Quenched free energy of a disordered gas of trimers on a chain

Rods cover three consecutive sites of an infinite chain without overlapping. A step adds a site, with weight u if a rod starts there or v if it is empty. Steps are independently of type A with (u, v) = (1, 6) or B with (u, v) = (6, 4), equally likely. Bound γ = lim ⟨ln Z⟩/N = −βf per step.

Bounds are rounded outwards (lower ones down, upper ones up), as are the least and greatest ratios below. Gaps come from the printed numbers.

The state is how many further sites are already covered, 0, 1 or 2. From the old state (row) to the new (column), the transfer matrices are A = [6 0 1; 1 0 0; 0 1 0] and B = [4 0 6; 1 0 0; 0 1 0].

By Jensen, averaging Z itself bounds γ from above: (1/2)A + (1/2)B = [10 0 7; 2 0 0; 0 2 0]/2 has the characteristic polynomial 2λ³ − 10λ² − 7 and top eigenvalue 5.1328, so γ ≤ 1.6357. Multiplying each type's matrix by some c > 0 only adds ⟨ln c⟩ to γ, but can improve this annealed bound (Morita). Annealing shifts the types' frequencies to 0.584 and 0.416, and c = (5, 7) counters that. It gives [58 0 47; 12 0 0; 0 12 0]/2, with eigenvalue 29.9435, and subtracting (1/2) ln 5 + (1/2) ln 7 leaves γ ≤ 1.6217. Such weights on runs of 2, 3 and 4 steps give 1.6216262, 1.6216185 and 1.6216184. From below, ln Z is convex in the entries' logarithms, so each entry may be replaced by its geometric mean: [4.899 0 2.449; 1 0 0; 0 1 0] has eigenvalue 4.9971, and γ ≥ 1.6088.

End the product of matrices with the column e = (4, 1, 1), which doesn't change γ. A step M after the k steps W multiplies Z by a weighted mean of the ratios of WMe's components to We's, whatever came earlier. So the mean logarithms of the least and greatest ratio bound γ.
k = 0: Ae = (25, 4, 1): 1 to 25/4; Be = (22, 4, 1): 1 to 11/2. So ln 1 ≤ γ ≤ (1/2) ln(25/4) + (1/2) ln(11/2), or 0.000 ≤ γ ≤ 1.769.
k = 1: AAe = (151, 25, 4): 4 to 25/4; ABe = (133, 22, 4): 4 to 11/2; BAe = (106, 25, 4): 4 to 25/4; BBe = (94, 22, 4): 4 to 11/2. So ln 4 ≤ γ ≤ (1/2) ln(25/4) + (1/2) ln(11/2), or 1.386 ≤ γ ≤ 1.769.
k = 2: AAAe = (910, 151, 25): 910/151 to 25/4; AABe = (802, 133, 22): 802/151 to 11/2; ABAe = (640, 106, 25): 640/133 to 25/4; ABBe = (568, 94, 22): 568/133 to 11/2; BAAe = (628, 151, 25): 314/53 to 25/4; BABe = (556, 133, 22): 278/53 to 11/2; BBAe = (448, 106, 25): 224/47 to 25/4; BBBe = (400, 94, 22): 200/47 to 11/2. So 1.616 ≤ γ ≤ 1.769.
k = 3: AAAAe = (5485, 910, 151): 910/151 to 151/25; AAABe = (4834, 802, 133): 802/151 to 133/25; AABAe = (3865, 640, 106): 640/133 to 4.820; AABBe = (3430, 568, 94): 568/133 to 4.277; ABAAe = (3793, 628, 151): 314/53 to 151/25; ABABe = (3358, 556, 133): 278/53 to 133/25; ABBAe = (2713, 448, 106): 224/47 to 53/11; ABBBe = (2422, 400, 94): 200/47 to 47/11; BAAAe = (3790, 910, 151): 910/151 to 151/25; BAABe = (3340, 802, 133): 802/151 to 133/25; BABAe = (2710, 640, 106): 640/133 to 4.875; BABBe = (2404, 568, 94): 568/133 to 601/139; BBAAe = (2662, 628, 151): 314/53 to 151/25; BBABe = (2356, 556, 133): 278/53 to 133/25; BBBAe = (1942, 448, 106): 224/47 to 971/200; BBBBe = (1732, 400, 94): 200/47 to 433/100. The unrounded ratios give 1.6168 ≤ γ ≤ 1.6265.

Gaps are relative to the plain annealed bound's excess over the last row's midpoint, 0.0141.
k | sequences | γ ≥ | γ ≤ | gap | time
3 | 16 | 1.6168 | 1.6265 | 69% | <0.01 s
4 | 32 | 1.6168 | 1.6219 | 36% | <0.01 s
5 | 64 | 1.62146 | 1.62189 | 3.0% | <0.01 s
6 | 128 | 1.62160 | 1.62179 | 1.3% | <0.01 s
7 | 256 | 1.621603 | 1.621624 | 0.15% | <0.01 s
8 | 512 | 1.6216128 | 1.6216190 | 0.044% | <0.01 s
10 | 2,048 | 1.62161827 | 1.62161849 | 0.0016% | <0.01 s

The periodic chain AB = [24 1 36; 4 0 6; 1 0 0] grows at 1.6208 per step, below γ. Long pure stretches, with eigenvalues 6.0275 and 4.3213, give 1.6299, above γ.